Order of two Bloch levels at Γ in an orthorhombic lattice with space group Pnma

A particle in the infinite continuum has H = −∇² + V, with

V = −1.5 C₁ − 1.5 C₂ + 0.6 C₃
C₁ = sin x sin y cos z
C₂ = sin 2x sin y
C₃ = sin 2x sin z

The coordinates are the phases bᵢ·r of the cell's reciprocal basis, so ∇² = ∂x² + 1.5∂y² + 2∂z², with energies in units of ħ²b₁²/2m. Reciprocal vectors G = (h, j, l) have integer entries, and |G|² = h² + 1.5j² + 2l².

At Bloch vector k = (0, 0, 0), sector A is even under (x, y, z) → (−x, y + π, −z), and odd under (−x + π, y + π, z + π) and (x + π, −y + π, −z + π). Sector B is even under (−x + π, −y, z + π) and (−x + π, y + π, z + π), and odd under (x + π, −y + π, −z + π). Bound their lowest levels, E_A and E_B, and Δ = E_B − E_A.

Bounds are rounded outwards (lower ones down, upper ones up). Percentages and bounds on Δ come from the printed numbers.

Term by term V ≥ −(1.5×1 + 1.5×1 + 0.6×1) = −3.6, and subdividing the cell proves V ≥ v = −2.78.

Sector A has symmetrized waves of kinetic energy 1, 2, 2.5, …, of which 15 are needed.

function | kinetic energy t | mean square
f₁ = cos x | 1 | 1/2
f₂ = cos z | 2 | 1/2
f₃ = sin x sin y | 2.5 | 1/4
f₄ = sin x sin z | 3 | 1/4
f₅ = cos x sin y sin z | 4.5 | 1/8
f₆ = cos 2x cos z | 6 | 1/4
f₇ = cos x cos 2y | 7 | 1/4
f₈ = sin 2x sin y cos z | 7.5 | 1/8
f₉ = cos 2y cos z | 8 | 1/4
f₁₀ = cos 3x | 9 | 1/2
f₁₁ = sin 3x sin y | 10.5 | 1/4
f₁₂ = sin 3x sin z | 11 | 1/4
f₁₃ = cos 2x cos 2y cos z | 12 | 1/8
f₁₄ = cos 3x sin y sin z | 12.5 | 1/8
f₁₅ = cos 3x cos 2y | 15 | 1/4

C₁f₁ = (1/2) f₈
C₂f₁ = (1/2) f₃ + (1/2) f₁₁
C₃f₁ = (1/2) f₄ + (1/2) f₁₂
Vf₁ = −0.75 f₃ + 0.3 f₄ − 0.75 f₈ − 0.75 f₁₁ + 0.3 f₁₂
C₁f₃ = (1/4) f₂ − (1/4) f₆ − (1/4) f₉ + (1/4) f₁₃
C₂f₃ = (1/4) f₁ − (1/4) f₇ − (1/4) f₁₀ + (1/4) f₁₅
C₃f₃ = (1/2) f₅ − (1/2) f₁₄
Vf₃ = −0.375 f₁ − 0.375 f₂ + 0.3 f₅ + 0.375 f₆ + 0.375 f₇ + 0.375 f₉ + 0.375 f₁₀ − 0.375 f₁₃ − 0.3 f₁₄ − 0.375 f₁₅

So f₁ has energy θ = 1, and squared couplings (after normalization) w₃ = 0.75²/2 = 0.28125, w₄ = 0.3²/2 = 0.045, w₈ = 0.75²/4 = 0.140625, w₁₁ = 0.75²/2 = 0.28125 and w₁₂ = 0.3²/2 = 0.045. Orthogonal to f₁ and f₃, H ≥ t + v ≥ 2 − 2.78 = −0.78. So E = −0.88 is a lower bound if the Schur complement of H − E on f₁ and f₃ is nonnegative. Each other function lowers that by at most the product of its couplings over t + v − E, which leaves 1/2 × [[a, b], [b, c]], with
a = 1.88 − 0.045/1.1 − 0.140625/5.6 − 0.28125/8.6 − 0.045/9.1 ≥ 1.776
c = 1.69 − 0.140625/0.1 − 0.0225/2.6 − 0.0703125/4.1 − 0.0703125/5.1 − 0.0703125/6.1 − 0.140625/7.1 − (9/256)/10.1 − 0.0225/10.6 − 0.0703125/13.1 ≥ 0.201
b = −0.375
As a > 0 and ac ≥ b², E_A ≥ −0.88. From above, f₁ + u f₃ has energy (1 − 0.75 u + 1.25 u²)/(1 + 0.5 u²), and u = 0.45 gives E_A ≤ 0.84.

Sector B starts at t = 1, 2.5, 3, …, of which 14 are needed.

function | t | mean square
g₁ = sin x | 1 | 1/2
g₂ = cos x sin y | 2.5 | 1/4
g₃ = cos x sin z | 3 | 1/4
g₄ = sin y cos z | 3.5 | 1/4
g₅ = sin x sin y sin z | 4.5 | 1/8
g₆ = sin 2x cos z | 6 | 1/4
g₇ = sin x cos 2y | 7 | 1/4
g₈ = cos 2x sin y cos z | 7.5 | 1/8
g₉ = sin 3x | 9 | 1/2
g₁₀ = cos 3x sin y | 10.5 | 1/4
g₁₁ = cos 3x sin z | 11 | 1/4
g₁₂ = sin 2x cos 2y cos z | 12 | 1/8
g₁₃ = sin 3x sin y sin z | 12.5 | 1/8
g₁₄ = sin 3x cos 2y | 15 | 1/4

C₁g₁ = (1/2) g₄ − (1/2) g₈
C₂g₁ = (1/2) g₂ − (1/2) g₁₀
C₃g₁ = (1/2) g₃ − (1/2) g₁₁
Vg₁ = −0.75 g₂ + 0.3 g₃ − 0.75 g₄ + 0.75 g₈ + 0.75 g₁₀ − 0.3 g₁₁
C₁g₂ = (1/4) g₆ − (1/4) g₁₂
C₂g₂ = (1/4) g₁ − (1/4) g₇ + (1/4) g₉ − (1/4) g₁₄
C₃g₂ = (1/2) g₅ + (1/2) g₁₃
Vg₂ = −0.375 g₁ + 0.3 g₅ − 0.375 g₆ + 0.375 g₇ − 0.375 g₉ + 0.375 g₁₂ + 0.3 g₁₃ + 0.375 g₁₄

Here θ = 1, and w₂ = 0.75²/2 = 0.28125, w₃ = 0.3²/2 = 0.045, w₄ = 0.75²/2 = 0.28125, w₈ = 0.75²/4 = 0.140625, w₁₀ = 0.75²/2 = 0.28125 and w₁₁ = 0.3²/2 = 0.045. Keeping g₁ and g₂, with E = 0.06 below 3 − 2.78:
a = 0.94 − 0.045/0.16 − 0.28125/0.66 − 0.140625/4.66 − 0.28125/7.66 − 0.045/8.16 ≥ 0.16
c = 1.22 − 0.0225/1.66 − 0.0703125/3.16 − 0.0703125/4.16 − 0.140625/6.16 − (9/256)/9.16 − 0.0225/9.66 − 0.0703125/12.16 ≥ 1.132
b = −0.375
As a > 0 and ac ≥ b², E_B ≥ 0.06. From above, g₁ + u g₂ has energy (1 − 0.75 u + 1.25 u²)/(1 + 0.5 u²), and u = 0.45 gives E_B ≤ 0.84.

So far −0.78 ≤ Δ ≤ 1.72, which leaves the order open. Now let P project on a sector's n functions of least kinetic energy, listed above or not. Ritz's upper bound ignores the rest. Schur's lower bound keeps the couplings to them, but lowers V to −2.78 among them. Aronszajn's lowers W = V + 2.78 ≥ 0 to WP(PWP)⁻¹PW, and also bounds the second level, which Temple's inequality needs.

sector | n | Ritz (upper) | Schur | Aronszajn | Temple | (upper − best lower)/splitting | time
A | 1 | 1.00 | −0.79 | −0.79 | no bound | 2919% | 5 ms
A | 3 | 0.81 | 0.14 | 0.16 | no bound | 1060% | 4 ms
A | 7 | 0.78 | 0.66 | 0.67 | 0.04 | 179% | 3 ms
A | 16 | 0.7057 | 0.7000 | 0.7002 | 0.6424 | 9.0% | 6 ms
A | 36 | 0.70134 | 0.70109 | 0.70109 | 0.69576 | 0.41% | 8 ms
A | 80 | 0.7011201 | 0.7011188 | 0.7011189 | 0.7010753 | 0.0020% | 16 ms
B | 1 | 1.00 | −0.53 | −0.40 | no bound | 2283% | 5 ms
B | 3 | 0.82 | 0.21 | 0.28 | −1.13 | 881% | 5 ms
B | 7 | 0.702 | 0.611 | 0.617 | 0.390 | 139% | 5 ms
B | 17 | 0.6429 | 0.6390 | 0.6392 | 0.6205 | 6.0% | 6 ms
B | 38 | 0.63998 | 0.63978 | 0.63978 | 0.63768 | 0.33% | 16 ms
B | 84 | 0.63980473 | 0.63980430 | 0.63980430 | 0.63979589 | 0.00070% | 17 ms

Hence −0.06131580 ≤ Δ ≤ −0.06131417, and B is lower. Among all the levels at this k (uncertified), E_A is band 3 and E_B is band 2.

First-order perturbation theory gives Δ = 0, missing the splitting. Second order gives 1 − 0.28125/1.5 − 0.045/2 − 0.140625/6.5 − 0.28125/9.5 − 0.045/10 ≈ 0.734 for A, which is provably too high, by about 54% of |Δ|. For B it gives 1 − 0.28125/1.5 − 0.045/2 − 0.28125/2.5 − 0.140625/6.5 − 0.28125/9.5 − 0.045/10 ≈ 0.622, which is provably too low, by about 29% of |Δ|.

Against E_A ≈ 0.7011, at n = 7 the Ritz value, 0.7798, is 0.0787 too high and the Schur bound, 0.6637, is 0.0374 too low. The omitted part of the state has mean kinetic energy 8.7 and mean potential −0.5 (uncertified), where the bound assumes −2.78. Giving every omitted function the least of their kinetic energies, 7.5, makes the Schur bound 0.6231, which multiplies its error by 2.1. Using the floor −3.6 instead makes the Schur bound 0.6399, which multiplies its error by 1.6.